A sum of squares for a Heisenberg magnet on a ring of seven sites

Site i has spin sᵢ and spin vector Sᵢ (ħ = 1). Enclose the lowest eigenvalue E₀ of
  H = 2S₁·S₂ + 2S₁·S₇ + 2S₂·S₃ + S₃·S₄ + 2S₄·S₅ + 2S₅·S₆ + S₆·S₇, with all spins 1/2

Bounds are rounded outwards (lower ones down, upper ones up). Percentages come from the rounded numbers as printed.

The aim is to write the energy as a constant plus squares A†A, whose means cannot be negative. Write [i j] for 4Sᵢ·Sⱼ. For spins ½, [i j]² = 3 − 2[i j] and [i j][j k] + [j k][i j] = 2[i k]. H is unchanged by the site permutation (1 2)(3 7)(4 6). Average the ground state over the group that this generates, and write ≃ between operators that then have equal means. Let K = 4H ≃ 2[1 2] + 4[1 7] + 2[3 4] + 4[4 5], and take
  A₁ = 10 + 2[1 2] − [1 6] + 3[2 3]
    A₁² = 142 + 32[1 2] − 22[1 6] + 42[2 3] − 4[2 6] + 12[1 3] − 6[1 6][2 3] ≃ 142 + 32[1 2] − 22[1 6] + 42[1 7] − 4[1 4] + 12[1 3] − 6[1 6][2 3]
  A₂ = 3 + [4 5] + [4 6] + [5 6]
    A₂² = 18 + 6[4 5] + 6[4 6] + 6[5 6] ≃ 18 + 12[4 5] + 6[4 6]
  A₃ = 8 + [1 6] + 2[1 7] − [4 6] + 2[6 7]
    A₃² = 94 + 22[1 6] + 28[1 7] − 18[4 6] + 28[6 7] − 2[1 4] − 4[1 7][4 6] − 4[4 7] ≃ 94 + 22[1 6] + 28[1 7] − 18[4 6] + 28[3 4] − 2[1 4] − 4[1 7][4 6] − 4[3 6]
  A₄ = 6[1 6] + 3[2 3] + 4[2 6] + 2[3 6] + 5[4 6]
    A₄² = 270 − 72[1 6] + 36[1 6][2 3] + 48[1 2] + 24[1 3] + 60[1 4] − 2[2 3] + 16[3 6] − 20[2 6] + 30[2 3][4 6] + 40[2 4] + 20[3 4] − 50[4 6] ≃ 270 − 32[1 6] + 36[1 6][2 3] + 48[1 2] + 24[1 3] + 40[1 4] − 2[1 7] + 16[3 6] + 30[1 7][4 6] + 20[3 4] − 50[4 6]
Let W = 6A₁² + 40A₂² + 8A₃² + A₄², and compare it with the energy term by term:
operator | coefficient in W | in 120K
[1 2] | 6·32 + 48 = 240 | 240
[1 7] | 6·42 + 8·28 − 2 = 474 | 480
[3 4] | 8·28 + 20 = 244 | 240
[4 5] | 40·12 = 480 | 480
[1 6] | 6·(−22) + 8·22 − 32 = 12 | 0
[1 4] | 6·(−4) + 8·(−2) + 40 = 0 | 0
[1 3] | 6·12 + 24 = 96 | 0
[1 6][2 3] | 6·(−6) + 36 = 0 | 0
[4 6] | 40·6 + 8·(−18) − 50 = 46 | 0
[1 7][4 6] | 8·(−4) + 30 = −2 | 0
[3 6] | 8·(−4) + 16 = −16 | 0
1 | 6·142 + 40·18 + 8·94 + 270 = 2594 | 0
So 120K ≃ W − 2594 + 6[1 7] − 4[3 4] − 12[1 6] − 96[1 3] − 46[4 6] + 2[1 7][4 6] + 16[3 6]. As ⟨W⟩ ≥ 0 and each bracket is −3 or 1, 4E₀ ≥ (−2594 − 18 − 4 − 12 − 96 − 46 − 6 − 48)/120 = −353/15 ≥ −23.5334.

For an upper bound, take −3a + 3b + 2c − d, where a = (1,7)(2,3)(4,5), b = (1,7)(2,3)(5,6), c = (1,2)(3,7)(4,5), d = (1,2)(3,5)(4,6) are products of singlets (↑↓ − ↓↑)/√2, with the free spin up. Between two of them, Sᵢ·Sⱼ is −3/4 or 3/4 times the overlap if their bonds link i to j in an odd or even number of steps, and otherwise 0. So
  ⟨a|H|a⟩ = (3/4)(−2 − 2 − 2) = −9/2
  ⟨a|b⟩ = −1/2, ⟨a|H|b⟩ = (−3/8)(−2 − 2 − 2 − 2) = 3
  ⟨a|c⟩ = −1/2, ⟨a|H|c⟩ = (−3/8)(−2 − 2 − 2 − 2) = 3
  ⟨a|d⟩ = −1/8, ⟨a|H|d⟩ = (−3/32)(−2 − 2 − 2 + 1 − 2 + 2 + 1) = 3/8
  ⟨b|H|b⟩ = (3/4)(−2 − 2 − 2) = −9/2
  ⟨b|c⟩ = 1/4, ⟨b|H|c⟩ = (3/16)(−2 − 2 − 2 − 2 − 2) = −15/8
  ⟨b|d⟩ = −1/8, ⟨b|H|d⟩ = (−3/32)(−2 − 2 − 2 − 1 + 2 − 2 − 1) = 3/4
  ⟨c|H|c⟩ = (3/4)(−2 − 2) = −3
  ⟨c|d⟩ = 1/4, ⟨c|H|d⟩ = (3/16)(−2 + 1 − 2 + 2 + 1) = 0
  ⟨d|H|d⟩ = (3/4)(−2) = −3/2
and ⟨H⟩ = [9·(−9/2) − 18·3 − 12·3 + 6·(3/8) + 9·(−9/2) + 12·(−15/8) − 6·(3/4) + 4·(−3) − 3/2]/[9 − 18·(−1/2) − 12·(−1/2) + 6·(−1/8) + 9 + 12·(1/4) − 6·(−1/8) + 4 − 4·(1/4) + 1] = −837/160 ≤ −5.2312.

Hence −5.8834 ≤ E₀ ≤ −5.2312, a gap of 12% of the trial energy's depth below the spectrum's mean (at 0). Numerically (uncertified) E₀ ≈ −5.3429, so the lower bound has 83% of the slack.